Stretching zero-point energy of 1,1-dichlorosiletane

Consider the 6 bonds to hydrogen of 1,1-dichlorosiletane (SMILES Cl[Si]1(Cl)CCC1), leaving out all other motion: 1 and 2 are C–H (1.099 Å, a = 1.93 Å⁻¹); 3 and 4 are C–H (1.102 Å, a = 1.94 Å⁻¹); 5 is C–H (1.101 Å, a = 1.95 Å⁻¹); 6 is C–H (1.101 Å, a = 1.96 Å⁻¹). With Δrᵢ a bond's extension and aᵢ its Morse parameter, let xᵢ = aᵢΔrᵢ ∈ ℝ, pᵢ = −i∂/∂xᵢ and yᵢ = 1 − exp(−xᵢ). Wilson's kinetic matrix and B3LYP/def2-SVP force constants, rounded and without couplings under 0.4%, give symmetric matrices g and f. In cm⁻¹, H = p·gp + y·fy, with

p·gp = 67.5(p₁² + p₂²) + 68.2(p₃² + p₄²) + 68.9p₅² + 69.7p₆² − 3.4(p₁p₃ + p₂p₄) − 3.2p₅p₆,
y·fy = 36300(y₁² + y₂²) + 35200(y₃² + y₄²) + 34900y₅² + 34200y₆² + 350(y₁y₃ + y₂y₄) + 440y₅y₆.

Bound its lowest eigenvalue E. All claims are about this model, not about experiment.

Bounds, including any figure marked "at least", are rounded outwards (lower ones down, upper ones up); within lower bounds, ε and d·η/2 are rounded up, and the bonds' energies down. The percentages below come from the printed numbers.

Uncoupled, each bond would be a Morse oscillator with energy √(gᵢᵢfᵢᵢ) − gᵢᵢ/4, in all 2·1548.4524 + 2·1532.3499 + 1533.4555 + 1526.5115 = 9221.5716. Since |2gᵢⱼpᵢpⱼ| ≤ ε(gᵢᵢpᵢ² + gⱼⱼpⱼ²) for ε = |gᵢⱼ|/√(gᵢᵢgⱼⱼ), and likewise for f, paying for the cross terms leaves the shares (0.974, 0.974, 0.974, 0.974, 0.976, 0.976) of the gᵢᵢ and (0.995, 0.995, 0.995, 0.995, 0.993, 0.993) of the fᵢᵢ. So E ≥ 2·1524.54 + 2·1508.69 + 1509.77 + 1502.94 = 9079.17, and with one quantum in bond 6 the next level is at least 11983.01.

Completing a square with any vector field F(x) gives p·gp ≥ div F − F·g⁻¹F. Take F = N(y − η) for a matrix N with diagonal d, so that div F = Σdᵢ(1 − yᵢ), and put η = f⁻¹d/2. What remains is a quadratic form, and

E ≥ tr N − d·η/2 whenever f − Nᵀg⁻¹N ⪰ 0.

For N = diag(1549.4, 1549.4, 1533.5, 1533.5, 1537.6, 1530.8) that matrix has the pivots 713, 713, 3.62, 3.62, 568, 0.305, and E ≥ 9234.2 − 100.00. The choice N = √(gf) makes the matrix vanish. Its trace is half the sum of the harmonic frequencies 3067.5, 3079.2, 3079.2, 3121.0, 3149.6, 3149.6, which before their rounding is at least 9323.0373. It has d = (1565.15, 1565.15, 1549.22, 1549.22, 1550.51, 1543.77) and η = (0.0215, 0.0215, 0.0219, 0.0219, 0.0221, 0.0224), whose unrounded values give d·η/2 ≤ 101.9276.

From above, take the product of exp(−bᵢ(1 − mᵢ)xᵢ + bᵢyᵢ), with b = (23.19, 23.19, 22.72, 22.72, 22.51, 22.15) and means ⟨y⟩ = m = (0.0215, 0.0215, 0.0219, 0.0219, 0.0221, 0.0224). Its energy is 4560.21 (kinetic) + 4559.84 (variances) + 102.08 (m·fm). Ritz's method multiplies it by polynomials in y. Each distance below is to the best opposite bound, 9221.117384 or 9221.117385, relative to the anharmonic correction 101.9276.

method | bound | distance | time
N diagonal | ≥ 9134.20 | 85% | 30 ms
N on bonds that meet (12 entries) | ≥ 9221.1097 | 0.0075% | 30 ms
N full (36 entries) | ≥ 9221.1097 | 0.0075% | 10 ms
degree 0 (1 function) | ≤ 9222.2 | 1.1% | 40 ms
degree 2 (28 functions) | ≤ 9221.133 | 0.015% | 30 ms
degree 4 (210 functions) | ≤ 9221.117400 | 1.6×10⁻⁵% | 60 ms
degree 6 (924 functions) | ≤ 9221.117385 | 9.8×10⁻⁷% | 70 ms

Temple's inequality, with the variance 0.001111 at degree 6 and the next level's bound 11983.01, gives E ≥ 9221.117384. That beats the full N. So 9221.117384 ≤ E ≤ 9221.117385 for 1,1-dichlorosiletane, and the uncoupled value is too high by at least 0.45.

Forcing some entries of N to zero, and maximizing its trace again, shows what the 5 kinds of pair with the largest |NᵢⱼNⱼᵢ| are worth; the loss is the fall in the lower bound. Couplings are relative to the geometric mean of the diagonal, and the correlation of the y's is the Ritz state's.

pairs | bonds | in g | in f | correlation | loss
(1,3) (2,4) | C–H, C–H | −0.025 | 0.005 | −0.015 | 61
(5,6) | C–H, C–H | −0.023 | 0.006 | −0.015 | 25
(1,2) | C–H, C–H | 0 | 0 | 0.000 | <0.3
(1,4) (2,3) | C–H, C–H | 0 | 0 | 0.000 | <0.3
(1,5) (2,5) | C–H, C–H | 0 | 0 | 0.000 | <0.3

For other masses, recalculate the full N, and the Ritz value at degree 6 with b and m adapted to the new g. A deuteron on bond 1 makes g₁₁ = 36.37 and 8812.3822 ≤ E ≤ 8812.3905. A deuteron on bond 3 makes g₃₃ = 36.75 and 8816.7428 ≤ E ≤ 8816.7511. A deuteron on bond 5 makes g₅₅ = 37.12 and 8816.3792 ≤ E ≤ 8816.3874. A deuteron on bond 6 makes g₆₆ = 37.6 and 8818.9930 ≤ E ≤ 8819.0011. In this model deuterium therefore prefers bond 1 (C–H), by at least 3.9 cm⁻¹.

Gaps and ratios use the printed bounds unless stated. Intermediate decimals and uncertified values are each rounded from full precision. The final lower bound is from Temple's inequality.